Is there a complete gap above band 1 of a hexagonal lattice with space group P3m1?

An atom in the infinite continuum has H = −∇² + V with

V = 0.8 cos z + 0.4 [sin(x + z) − sin(y − z) − sin(x − y − z)].

The coordinates are the phases bᵢ·r of the cell's reciprocal basis, so ∇² = ∂x² + ∂x∂y + ∂y² + 0.5∂z², with energies in units of ħ²b₁²/2m. Reciprocal vectors G = (h, j, l) have integer entries, and |G|² = h² + hj + j² + 0.5l². Bound Δ = min E₂(k) − max E₁(k), over the whole Brillouin zone of the primitive cell. Γ is the point k = 0.

Bounds are rounded outwards (lower ones down, upper ones up), and squared distances are rounded up. Percentages and bounds on Δ come from the printed numbers, unless marked “before rounding” or “by slope”.

Term by term V ≥ −(0.8×1 + 0.4×3) = −2, and subdividing the cell proves V ≥ v = −1.94. Treated as separate oscillators (uncertified), the wells give Δ ≈ 0.32.

well at (in units of π) | per primitive cell | V | curvatures κ | quanta √(2κ) | lowest level
(2/3, 4/3, 0.90) | 1 | −1.93 | 0.587, 0.587, 0.967 | 1.08, 1.08, 1.39 | −0.16
(0, 0, 1.31) | 1 | −1.44 | 0.499, 0.499, 0.721 | 0.999, 0.999, 1.20 | 0.16
(4/3, 2/3, 0.38) | 1 | −0.65 | 0.323, 0.471, 0.471 | 0.804, 0.971, 0.971 | 0.72

Symmetry and time reversal leave 1/12 of the zone, a polyhedron with corners A = (0, 0, 1/2), A′ = (0, 0, −1/2), L = (1/2, 0, 1/2), L′ = (1/2, 0, −1/2), H = (1/3, 1/3, 1/2) and H′ = (1/3, 1/3, −1/2), where |k|² ≤ 11/24. Plane waves up to a cutoff give upper bounds. On the rest H(k) ≥ d(G) = (|G| − |k|max)² − 1.94. If every d exceeds 0.2, subtracting Σ V|G⟩⟨G|V/(d − 0.2) over them (Schur) gives a lower matrix, whose levels below 0.2 are lower bounds at every k. Where a coarse search puts the edges, the two matrices give:

G² up to | waves | least d | E₁ at H | E₂ at M = (1/2, 0, 0)
2 | 23 | (√3 − 0.677)² − 1.94 ≈ −0.8 | ≤ −0.312, no lower bound | ≤ −0.142, no lower bound
4.5 | 73 | (√5 − 0.677)² − 1.94 ≈ 0.5 | [−0.628, −0.411] | [−0.275, −0.186]
7.5 | 157 | (√8 − 0.677)² − 1.94 ≈ 2.7 | [−0.4284, −0.4270] | [−0.19276, −0.19249]
11.5 | 273 | (√12 − 0.677)² − 1.94 ≈ 5.8 | [−0.427676, −0.427649] | [−0.192612, −0.192607]

With 273 waves, the symmetry points and corners show that Δ ≤ −0.192 + 0.428 = 0.236:

k | levels for V = 0 | E₁ | E₂
Γ | 0, 1/2 (×2) | [−0.567, −0.566] | [0.052, 0.053]
A | 1/8 (×2) | [−0.563, −0.562] | [0.028, 0.029]
M = (1/2, 0, 0) | 1/4 (×2) | [−0.451, −0.450] | [−0.193, −0.192]
K = (1/3, 1/3, 0) | 1/3 (×3) | [−0.429, −0.428] | [−0.193, −0.192]
L | 3/8 (×4) | [−0.449, −0.448] | [−0.188, −0.187]
H | 11/24 (×6) | [−0.428, −0.427] | [−0.189, −0.188]

In between, use that H(k) − |k|² is affine in k. Cut the domain into eight cells and freeze the lowest state of each centre. Its energy is at least E₁ and convex in k, so the corners prove E₁ ≤ −0.263:

corners (worst 6 cells) | top Ritz value there
A, A′, L′, H′ | −0.263, −0.504, −0.340, −0.270
(1/6, 1/6, 0), (5/12, 1/6, 0), H, H′ | −0.440, −0.427, −0.285, −0.284
(1/4, 0, 0), L, L′, (1/6, 1/6, 0) | −0.503, −0.292, −0.291, −0.487
(1/6, 1/6, 0), L, L′, (5/12, 1/6, 0) | −0.451, −0.312, −0.312, −0.427
A, L, H, (1/6, 1/6, 0) | −0.496, −0.382, −0.324, −0.434
A, L, (1/4, 0, 0), (1/6, 1/6, 0) | −0.506, −0.341, −0.490, −0.473

For E₂, cut the domain afresh, and in each cell add to the lower matrix a large multiple of the projector on the centre's lowest state. That has rank one, so the least eigenvalue μ is still at most E₂. For any point c, μ − |k − c|² is concave in k, so its least value at the corners bounds the whole cell. With rounded entries this gives E₂ ≥ −0.348:

corners (worst 6 cells) | μ there | c | squared distance to c | least difference
(1/6, 1/6, 0), L, L′, H′ | −0.114, −0.189, −0.204, −0.212 | (0.41, 0.17, −0.02) | 0.061, 0.157, 0.137, 0.136 | −0.348
(1/6, 1/6, 0), L, H, H′ | −0.114, −0.192, −0.204, −0.204 | (0.4, 0.19, 0) | 0.061, 0.153, 0.141, 0.141 | −0.345
(1/4, 0, 0), L, L′, (1/6, 1/6, 0) | −0.067, −0.203, −0.231, −0.086 | (0.5, 0, −0.03) | 0.063, 0.141, 0.111, 0.084 | −0.344
(1/4, 0, 0), A′, L′, (1/6, 1/6, 0) | −0.060, 0.013, −0.256, −0.085 | (0.47, 0.01, −0.46) | 0.157, 0.227, 0.002, 0.175 | −0.260
(1/6, 1/6, 0), A′, L′, H′ | −0.091, 0.023, −0.236, −0.238 | (0.4, 0.17, −0.47) | 0.166, 0.258, 0.023, 0.021 | −0.259
A, L, H, (1/6, 1/6, 0) | 0.020, −0.228, −0.238, −0.085 | (0.39, 0.19, 0.48) | 0.263, 0.028, 0.016, 0.171 | −0.256

Conversely, E₁ ≥ −0.427676 at H and E₂ ≤ −0.192607 at M = (1/2, 0, 0), so Δ ≤ 0.235069. The slack is the distance to that, as a share of its size. Now bisect the worst cell repeatedly, each half keeping its parent's bound if that is better. Here the corner values and distances aren't rounded. For comparison, the last column uses only that √(E + 1.94) has slope at most 1 in k, with at least as many cells.

cells | max E₁ ≤ | min E₂ ≥ | Δ ≥ | slack | time | Δ ≥, by slope
3 + 3 | −0.090 | −0.389 | −0.299 | 227% | 0.6 s | −2.584
8 + 8 | −0.263 | −0.347 | −0.084 | 136% | 1.9 s | −2.057
40 + 40 | −0.370 | −0.233 | 0.137 | 42% | 9.0 s | −0.924
200 + 200 | −0.418 | −0.202 | 0.216 | 8.1% | 44 s | −0.370
800 + 800 | −0.4272 | −0.1933 | 0.2339 | 0.50% | 180 s | −0.114

So 0.2339 ≤ Δ ≤ 0.235069, and the gap is complete. Before rounding, the cutoff's uncertainty in the two levels behind the upper bound makes up 2.7% of this interval. The cells that could still hold the edges are too spread out to locate them. The oscillator estimate is about 1.4 times the gap.

The same proof at other depths gives:

V scaled by | max E₁ | min E₂ | Δ
0.25 | [0.288, 0.290] | [0.202, 0.203] | [−0.088, −0.085]
0.5 | [0.077, 0.084] | [0.120, 0.124] | [0.036, 0.047]
0.75 | [−0.164, −0.156] | [−0.024, −0.018] | [0.132, 0.146]
1 | [−0.427676, −0.4272] | [−0.1933, −0.192607] | [0.2339, 0.235069]

The gap opens between 0.25 and 0.5 times this depth.